Temple's bound for H₅⁴⁺ as a piece of the triangular lattice

Nuclei 1–5, each of charge 1, are fixed in the xy plane at (0,1), (1,0), (3,0), (4,1) and (6,1), with x in units of 2 and y in units of 2√3. An electron in ℝ³, at distances r₁, …, r₅ from them, has H = −½Δ − 1/r₁ − … − 1/r₅ in atomic units. We enclose its ground energy E from a trial function's mean ⟨H⟩ and variance σ².

Bounds are rounded outwards (lower ones down, upper ones up), and gaps come from the printed numbers. Each basis's ⟨H⟩ and Eckart's numerator are rounded up, and ρ and Eckart's denominator down.

The point group is Cs, and no two sites are equivalent. The distances, which the sums use unrounded, are
site | to 1 | to 2 | to 3 | to 4 | to 5 | others' charge/distance, summed | ⟨H⟩ in its 1s orbital
1 | 0 | 4 | 6.93 | 8 | 12 | 0.603 | −1.10
2 | 4 | 0 | 4 | 6.93 | 10.6 | 0.739 | −1.24
3 | 6.93 | 4 | 0 | 4 | 6.93 | 0.789 | −1.29
4 | 8 | 6.93 | 4 | 0 | 4 | 0.769 | −1.27
5 | 12 | 10.6 | 6.93 | 4 | 0 | 0.572 | −1.07

The ground state has no node, so the group leaves it unchanged, and all trial functions below are invariant too. If ρ is at most the next level of that symmetry, then ⟨(H−E)(H−ρ)⟩ ≥ 0, so E ≥ ⟨H⟩ − σ²/(ρ − ⟨H⟩) once ⟨H⟩ < ρ. Birman–Schwinger with N Sturmian shells on each of the 5 sites and a bounded tail certifies these floors under the first three such levels:
N | lowest | second | third | time
2 | −2.73 | −2.73 | −2.73 | 70 ms
4 | −1.67 | −1.66 | −1.65 | 70 ms
6 | −1.44 | −1.40 | −1.36 | 0.1 s
8 | −1.38 | −1.32 | −1.27 | 0.6 s
11 | −1.350 | −1.282 | −1.229 | 4.9 s
So take ρ = −1.29.

Now give each site Gaussians with exponents 0.02×2.5ʲ, j = 0–31 for s, 1–10 for p, 1–6 for d and 2–4 for f, and keep their combinations of that symmetry; the interval integrals take 22 s. Temple uses the Ritz vector, and Lehmann's bound is Temple's maximized over the basis, which grows in j or in angular momentum, whichever gives the smaller σ². The split is the percentage of σ² within 0.12 of a site, from 0.12 to 1.2, and beyond 1.2 (uncertified).
basis | size | ⟨H⟩ | σ² ≤ | split | Temple | Lehmann | its gap/(−E)
s, j≤3 | 20 | −1.277 | 0.233 | 35/53/12 | none | none | –
s, j≤6 | 35 | −1.324 | 0.186 | 82/14/4 | −6.80 | −6.17 | 362%
s, j≤10 | 55 | −1.326 | 0.0438 | 82/4/14 | −2.55 | −2.48 | 86%
s, j≤15 | 80 | −1.326 | 0.0113 | 34/11/55 | −1.64 | −1.64 | 23%
sp, j≤15 | 180 | −1.3363 | 0.00472 | 77/4/19 | −1.439 | −1.435 | 7.4%
sp, j≤20 | 205 | −1.3363 | 0.00154 | 28/12/60 | −1.370 | −1.366 | 2.2%
spd, j≤20 | 295 | −1.3369 | 0.000526 | 74/5/21 | −1.349 | −1.348 | 0.83%
spd, j≤25 | 320 | −1.33697 | 0.000186 | 28/15/57 | −1.3410 | −1.3401 | 0.23%
spdf, j≤25 | 380 | −1.33701 | 5.91×10⁻⁵ | 67/8/25 | −1.3383 | −1.3381 | 0.082%
spdf, j≤31 | 410 | −1.337014 | 2.46×10⁻⁵ | 22/19/59 | −1.33754 | −1.33737 | 0.027%
In the last row Temple's bound is 2.46×10⁻⁵/0.0470 ≈ 0.00052 under ⟨H⟩, and beats the Sturmian floor −1.350.

Raising the top exponent from 4.9 to 191 divides σ² by 4.2 and lifts Temple's bound by 4.3, while the unrounded ⟨H⟩ moves by 0.002. A missing cusp costs variance in proportion to (charge × ψ)² at the site. The best ψ has |ψ| = 0.031 at {1}, |ψ| = 0.19 at {2}, |ψ| = 0.41 at {3}, |ψ| = 0.27 at {4} and |ψ| = 0.033 at {5}, which, counting every site, predicts shares of <1%, 13%, 60%, 26% and <1%; within 0.12 of the sites, the row s, j≤6 has <1%, 11%, 60%, 28% and <1%.

Leaving out some of the 410 functions moves the two unrounded bounds as follows:
left out | ⟨H⟩ rises by | Lehmann falls by
j>10 | 7.0×10⁻⁶ | 0.68
exponents up to 0.05 | 5.4×10⁻⁶ | 0.00014
p | 0.0023 | 0.058
d | 0.00047 | 0.015
f | 3.7×10⁻⁵ | 0.0020
those on {1} | 0.00026 | 0.0018
those on {2} | 0.0063 | 0.013
those on {3} | 0.038 | 2.3
those on {4} | 0.013 | 0.029
those on {5} | 0.00031 | 0.0027

The second level's floor from N = 6, −1.40, is under E itself and can't serve as ρ. With ρ = −1.32 from N = 8, Temple's last gap would be 0.0014 in place of 0.00052. Lehmann's method with two levels under ρ = −1.23 gives E ≥ −1.33717. Its floor for the second level of this symmetry, with the second Ritz value, puts that level in [−1.26371, −1.26332], which is [0.07330, 0.07385] above E. By Eckart's inequality, at most (⟨H⟩ − E)/(ρ − E) ≤ 0.00016/0.0471 ≤ 0.0034 of the last Ritz vector's squared norm lies outside the true state. Altogether −1.33717 ≤ E ≤ −1.337014.